A one-dimensional cluster A₄B with contact forces

The real line holds four bosons A of mass 1 and one particle B of mass 2. H = Σpᵢ²/2mᵢ + Σgᵢⱼδ(xᵢ − xⱼ) over ten pairs (ħ = 1), where g(AA) = 1 and g(AB) = −3. Is A₄B stable, and where is the bottom E of its spectrum?

Decimal bounds, including those on the margin of stability, are rounded outwards (lower ones down, upper ones up). Percentages come from the printed bounds.

A pair of reduced mass μ has the cusp exp(−κ|x|), with κ = −μg: κ(AA) = −1 × 1/2 = −1/2 and κ(AB) = 3 × 2/3 = 2. So AB is bound at −½ × 2 × 3 = −3.

Hall–Post: the internal kinetic energy is the sum of the pairs' relative ones with weights (mᵢ + mⱼ)/6, and each weight divides that pair's energy. Dropping the AA repulsion leaves E ≥ −4 × 3/(1/2) = −24.

Barta: E is at least the least Hψ/ψ of any positive ψ. The product ψ of the ten cusps cancels every δ, and decays in each gap at the rate a = Σκ of the pairs spanning it. With vᵢ = −∂ᵢ ln ψ/mᵢ, the three orderings up to reflection have
ordering | a | v | Hψ/ψ = −Σ½mv² | probability
AAAAB | 1/2, 2, 9/2, 8 | −1/2, −3/2, −5/2, −7/2, 4 | −1/8 − 9/8 − 25/8 − 49/8 − 16 = −53/2 | 1/35
AAABA | 1/2, 2, 9/2, 1/2 | −1/2, −3/2, −5/2, 2, 1/2 | −1/8 − 9/8 − 25/8 − 4 − 1/8 = −17/2 | 16/35
AABAA | 1/2, 2, 2, 1/2 | −1/2, −3/2, 0, 3/2, 1/2 | −1/8 − 9/8 − 9/8 − 1/8 = −5/2 | 18/35
The least value, in AAAAB, proves E ≥ −53/2 = −26.5000. The probabilities go as 1/Πa, halved for AABAA with no separate mirror image, and averaging gives E ≤ −83/14 ≤ −5.9285.

The v need not be a gradient. Squaring ∂ᵢ + mᵢvᵢ proves E ≥ −max Σ½mv² whenever the separation speeds of two neighbours, before and after their exchange, add up to at least −2g: −2 for AA and 6 for AB. The optimum rounds to this, with v reversed and negated in mirror images.
ordering | v | Σ½mv²
AAAAB | 0, −0.41, −1.41, −2.41, 2.12 | 8.47655
AAABA | −0.5, −1.5, −2.5, 1.01, 2.48 | 8.4703
AABAA | −1.49, −2.49, 0, 2.49, 1.49 | 8.4202
In AAABA, for instance, AA has 2 × (−1) = −2, AB has 3.51 + 2.49 = 6 with AABAA and BA has 1.47 + 4.53 = 6 with AAAAB. Hence E ≥ −8.47655.

For an upper bound, let the rate in a gap depend freely on the two groups that it separates: a = 1.2 for A–A₃B, 6.3 for B–A₄, 2.9 for A₂–A₂B and 4.6 for AB–A₃.
ordering | probability, rounded to sum to 1 | v | Σ½mv² | contacts Σga
AAAAB | 0.0960 | −1.2, −1.7, −1.7, −1.7, 3.15 | 14.98 | 1.2 + 2.9 + 4.6 − 18.9 = −10.2
AAABA | 0.5042 | −1.2, −1.7, −1.7, 1.7, 1.2 | 7.220 | 1.2 + 2.9 − 13.8 − 3.6 = −13.3
AABAA | 0.3998 | −1.2, −1.7, 0, 1.7, 1.2 | 4.330 | 1.2 − 8.7 − 8.7 + 1.2 = −15
The unrounded entries give E ≤ −6.8726, and sums of 3, 8 and 24 such functions, with identical particles told apart and then symmetrized, give −7.1654, −7.2763 and −7.3161 (11 s).

Against E ≤ −7.3161, relative gaps are 228% for Hall–Post, 262% for Barta and 16% for the unrounded v, whose bound is −8.4589 (6 ms). Dropping the AA repulsion lowers that to −12.862. Uncertified, the optimum's multipliers (and the trial state) give probability 0.465 (0.499) to AAABA, 0.262 (0.351) to AABAA and 0.273 (0.150) to AAAAB, while ⟨δ⟩ is 0.43 (0.61) for AA and 1.62 (1.52) for AB.

The same bound on the fragments gives thresholds of at least −7.1147 for A + A₃B, at least −5.3373 for A₂ + A₂B, −3 for AB + A₃ and 0 for B + A₄. So A₄B is stable, by at least 0.2014, or about 2.8% of |E|.